Forces and potentials from energy bounds for ¹Σg⁺ and ³Σu⁺ in two electrons on four charges 1/3 (line with spacings R, 3R/2 and R, R = 5 bohr)

Two electrons move in the continuum around fixed point charges: X(1), X(2), X(3) and X(4) lie on a line in that order, with spacings R, 3R/2 and R, where R = 5. In atomic units Ĥ = h₁ + h₂ + 1/r₁₂, with h = −∇²/2 − (1/3)/r_X(1) − (1/3)/r_X(2) − (1/3)/r_X(3) − (1/3)/r_X(4). Energies omit the Coulomb energy among the centres, 2·(1/9)/5 + (1/9)/7.5 + 2·(1/9)/12.5 + (1/9)/17.5 ≈ 0.083. The point group is D∞h, of whose rotations about the z axis only multiples of 45° are used to sort the states. In each of the sectors ¹Σg⁺ (totally symmetric) and ³Σu⁺ (transforming like z), the levels are E₀ ≤ E₁ ≤ …, with each multiplet counted once. What does an enclosure of E₀ prove about the exact state?

Bounds are rounded outwards (lower ones and ρ down, upper ones up), and the factor 2λ + 2c − s is rounded up. Relative widths come from the printed numbers.

Certified lower bounds on the levels of h include −0.2005 (1σg), −0.1840 (1σu), −0.1364 (2σg) and −0.1072 (2σu). Their sums bound the levels of Ĥ, as the repulsion is positive. Bazley's projection, 1/r₁₂ ≥ (Q r₁₂ Q)⁻¹ with Q spanned by the pairs of 29 orbitals, restores part of it:

sector | some low configurations without repulsion | Bazley's E₀ ≥ | Bazley's E₁ ≥
¹Σg⁺ | (1σg)² −0.4010, (1σu)² −0.3680, 1σg 2σg −0.3369 | −0.2982 | −0.2495
³Σu⁺ | 1σg 1σu −0.3845, 1σu 2σg −0.3204, 1σg 2σu −0.3077 | −0.2978 | −0.2495

A normalized ψ of K correlated Gaussians has λ = ⟨Ĥ⟩ and r = (Ĥ − λ)ψ. Even with half its kinetic energy, h is certified to stay above −0.28. So with T the electrons' kinetic energy and any s > 0, Ĥ + c ≥ (T + s)/2 for c = 0.56 + s/2. Given ρ ≤ E₁ and μ ≥ ⟨r|(Ĥ + c)⁻¹|r⟩, the weighted Temple inequality bounds λ − E₀ by ε = μ(ρ + c)/(ρ − λ). Where Bazley's bound on E₀ is closer, ε is the distance to that. The part χ of ψ orthogonal to the exact state lies above ρ and has ⟨χ|Ĥ − E₀|χ⟩ ≤ ε, so ‖χ‖² ≤ b = ε/(ρ − λ) and ⟨χ|T|χ⟩ ≤ τ = 2ε + (2λ + 2c − s)b. By hydrogen's inequality ⟨χ|1/r|χ⟩ ≤ ‖χ‖‖∇χ‖, its 1/r₁₂ is at most √(bτ), and its Σ1/r over both electrons twice that. For an operator A ≥ 0, √⟨A⟩ obeys the triangle inequality, so the exact mean lies between the two values (√⟨ψ|A|ψ⟩ ± √⟨χ|A|χ⟩)², once the larger is divided by 1 − b. Each step is rounded outwards, with μ covering the rounding of λ, and each ± has one more unit in its last digit for the rounding of the root before it.

¹Σg⁺ has ρ = −0.25, s = 0.1 and c = 0.61. Some smaller bases give:

K | λ | μ | ε | b | τ | √(T in ψ) ± √τ | exact T
32 | −0.297837 | 6.90×10⁻⁵ | 0.000363 | 0.00759 | 0.00475 | 0.3861 ± 0.0691 | [0.10, 0.21]
64 | −0.2978622 | 7.79×10⁻⁶ | 0.0000586 | 0.00123 | 0.000770 | 0.3861 ± 0.0279 | [0.128, 0.172]
128 | −0.29786468 | 5.60×10⁻⁷ | 0.00000422 | 8.82×10⁻⁵ | 5.52×10⁻⁵ | 0.38609 ± 0.00744 | [0.143, 0.155]

At K = 256 (110 s), λ = −0.297864860 and μ = 7.90×10⁻⁸. Rounding up, ε = 0.000000595, b = 0.000000595/0.047864860 = 1.25×10⁻⁵, τ = 2·0.000000595 + 0.53·1.25×10⁻⁵ = 7.82×10⁻⁶ and √(bτ) = 9.89×10⁻⁶.

A | mean in ψ | its root ± √(bound in χ) | exact mean | relative width
T | 0.149065 | 0.38609 ± 0.00281 | [0.1469, 0.1513] | 3.0%
1/r₁₂ | 0.078255 | 0.27974 ± 0.00316 | [0.0764, 0.0801] | 4.7%
Σ1/r_X(1) | 0.388076 | 0.62296 ± 0.00446 | [0.382, 0.394] | 3.1%
Σ1/r_X(2) | 0.399701 | 0.63222 ± 0.00446 | [0.394, 0.406] | 3.0%

³Σu⁺ has ρ = −0.25, s = 0.1 and c = 0.61. Some smaller bases give:

K | λ | μ | ε | b | τ | √(T in ψ) ± √τ | exact T
32 | −0.297417 | 5.34×10⁻⁵ | 0.000383 | 0.00808 | 0.00505 | 0.3890 ± 0.0712 | [0.10, 0.22]
64 | −0.2974365 | 5.52×10⁻⁶ | 0.0000419 | 0.000884 | 0.000553 | 0.3890 ± 0.0237 | [0.133, 0.171]
128 | −0.29743838 | 4.49×10⁻⁷ | 0.00000341 | 7.19×10⁻⁵ | 4.50×10⁻⁵ | 0.38898 ± 0.00672 | [0.146, 0.157]

At K = 256 (110 s), λ = −0.297438523 and μ = 6.41×10⁻⁸. Rounding up, ε = 0.000000487, b = 0.000000487/0.047438523 = 1.03×10⁻⁵, τ = 2·0.000000487 + 0.53·1.03×10⁻⁵ = 6.44×10⁻⁶ and √(bτ) = 8.15×10⁻⁶.

A | mean in ψ | its root ± √(bound in χ) | exact mean | relative width
T | 0.151305 | 0.38898 ± 0.00255 | [0.1493, 0.1533] | 2.6%
1/r₁₂ | 0.077119 | 0.27770 ± 0.00287 | [0.0755, 0.0788] | 4.3%
Σ1/r_X(1) | 0.390741 | 0.62509 ± 0.00405 | [0.385, 0.396] | 2.8%
Σ1/r_X(2) | 0.398053 | 0.63091 ± 0.00405 | [0.392, 0.404] | 3.0%

The total energy E is E₀ ∈ [λ − ε, λ] plus the centres' own [0.0833, 0.0834]. The virial theorem gives the force on a uniform stretch, −R dE/dR = E + ⟨T⟩:

state | E | E + ⟨T⟩ | dE/dR | the frame tends to
¹Σg⁺ | [−0.2146, −0.2144] | [−0.0677, −0.0631] | [0.01262, 0.01354] | shrink
³Σu⁺ | [−0.2142, −0.2140] | [−0.0649, −0.0607] | [0.01214, 0.01298] | shrink

The exact means are ordered (with overlapping ones in braces) as follows.
T: {¹Σg⁺, ³Σu⁺}
1/r₁₂: {³Σu⁺, ¹Σg⁺}
Σ1/r_X(1): {¹Σg⁺, ³Σu⁺}
Σ1/r_X(2): {³Σu⁺, ¹Σg⁺}